A waveguide of width 5 with two bulges

x | 0 | 1 | 3 | 4 | 6 | 9 | 13 | 15 | 16 | 19 | 21
ceiling | 5 | 6 | 7 | 7 | 6 | 5 | 4 | 4 | 5 | 6 | 5
floor | 0 | −1 | −2 | −2 | −1 | 0 | 1 | 1 | 0 | −1 | 0

Two hard walls run straight between these heights, and level beyond them. Bound the eigenvalues λₙ of −∇² below the continuum.

Bounds are rounded outwards (lower ones down, upper ones up), and all levels with the potential V are rounded down. Gaps and percentages come from the printed numbers.

The continuum's edge is π²/25 = 0.3947842. A cross-section of width w costs at least V = π²/w², so the lowest level of −f″ + Vf is a lower bound. Trial states f(x) times the local transverse ground state instead see W = V + (π²(a² + ab + b²)/3 + (a − b)²/4)/w², where a and b are the floor's and ceiling's slopes. So every level of −f″ + Wf is an upper bound (Born–Huang).

x | w | a, b | Ww²
0 to 1 | 5 to 7 | −1, 1 | 4π²/3 + 1 = 14.16
1 to 3 | 7 to 9 | −1/2, 1/2 | 13π²/12 + 1/4 = 10.94
3 to 4 | 9 | 0, 0 | π² = 9.870
4 to 6 | 9 to 7 | 1/2, −1/2 | 13π²/12 + 1/4 = 10.94
6 to 9 | 7 to 5 | 1/3, −1/3 | 28π²/27 + 1/9 = 10.35
9 to 13 | 5 to 3 | 1/4, −1/4 | 49π²/48 + 1/16 = 10.14
13 to 15 | 3 | 0, 0 | π² = 9.870
15 to 16 | 3 to 5 | −1, 1 | 4π²/3 + 1 = 14.16
16 to 19 | 5 to 7 | −1/3, 1/3 | 28π²/27 + 1/9 = 10.35
19 to 21 | 7 to 5 | 1/2, −1/2 | 13π²/12 + 1/4 = 10.94

At the energy edge − κ², the solution that decays on the left starts with f′/f = κ. By Sturm, a level lies lower exactly if f has a node or ends with f′/f < −κ. In unit steps, integrate with each step's least V at κ = 0.43, and with its largest W at κ = 0.34. The integration carries unrounded values.

to x | w there | least V | f′/f | largest W | f′/f
1 | 7 | 0.201 | 0.295 | 0.566 | 0.460
2 | 8 | 0.154 | 0.183 | 0.223 | 0.274
3 | 9 | 0.122 | 0.078 | 0.171 | 0.126
4 | 9 | 0.122 | −0.012 | 0.122 | −0.035
5 | 8 | 0.122 | −0.104 | 0.171 | −0.153
6 | 7 | 0.154 | −0.180 | 0.223 | −0.249
7 | 19/3 | 0.201 | −0.230 | 0.258 | −0.361
8 | 17/3 | 0.246 | −0.252 | 0.322 | −0.495
9 | 5 | 0.307 | −0.208 | 0.414 | −0.696
10 | 9/2 | 0.395 | −0.042 | 0.501 | −1.392
11 | 4 | 0.487 | 0.221 | 0.634 | node
12 | 7/2 | 0.617 | 0.486 | 0.828 | –
13 | 3 | 0.806 | 0.700 | 1.126 | –
14 | 3 | 1.097 | 0.900 | 1.097 | –
15 | 3 | 1.097 | 0.935 | 1.097 | –
16 | 5 | 0.395 | 0.590 | 1.573 | –
17 | 17/3 | 0.307 | 0.435 | 0.414 | –
18 | 19/3 | 0.246 | 0.329 | 0.322 | –
19 | 7 | 0.201 | 0.241 | 0.258 | –
20 | 6 | 0.201 | 0.187 | 0.304 | –
21 | 5 | 0.274 | 0.212 | 0.438 | –

The first ends above −0.43 with no node, so no level is below 0.2098. The second has a node, so λ₁ ≤ 0.2792. These and finer steps give these levels, where with V only the first is a bound:

step | levels with V | with W
1 | 0.2153, 0.3406, 0.39208 | 0.2776
1/4 | 0.2280, 0.3600 | 0.2564, 0.38851
1/32 | 0.2323, 0.3661 | 0.2511, 0.3835

Cutting off a lead 1.5 widths down with a Robin wall of coefficient κ leaves a tail that costs at least its threshold minus κ². So λₙ is at least the smaller of that and the cut region's n-th level, which finite elements bound by Lehmann–Goerisch. The same functions, with tails that decay at the rate κ, give upper bounds. Binding is the edge minus the upper bound.

n | κ | lower | upper | binding/edge | gap/binding
1 | 0.3851 | 0.246431 | 0.246433 | 37.6% | 0.0013%
2 | 0.1276 | 0.378482 | 0.378488 | 4.13% | 0.037%

Neumann cuts at x = 0 and 21 leave level 3 at or above 0.4403, so exactly two levels lie below the edge. Of the binding energies of the first two, in steps of 1/32, V gives 110% and 176%, and W gives 97% and 69%.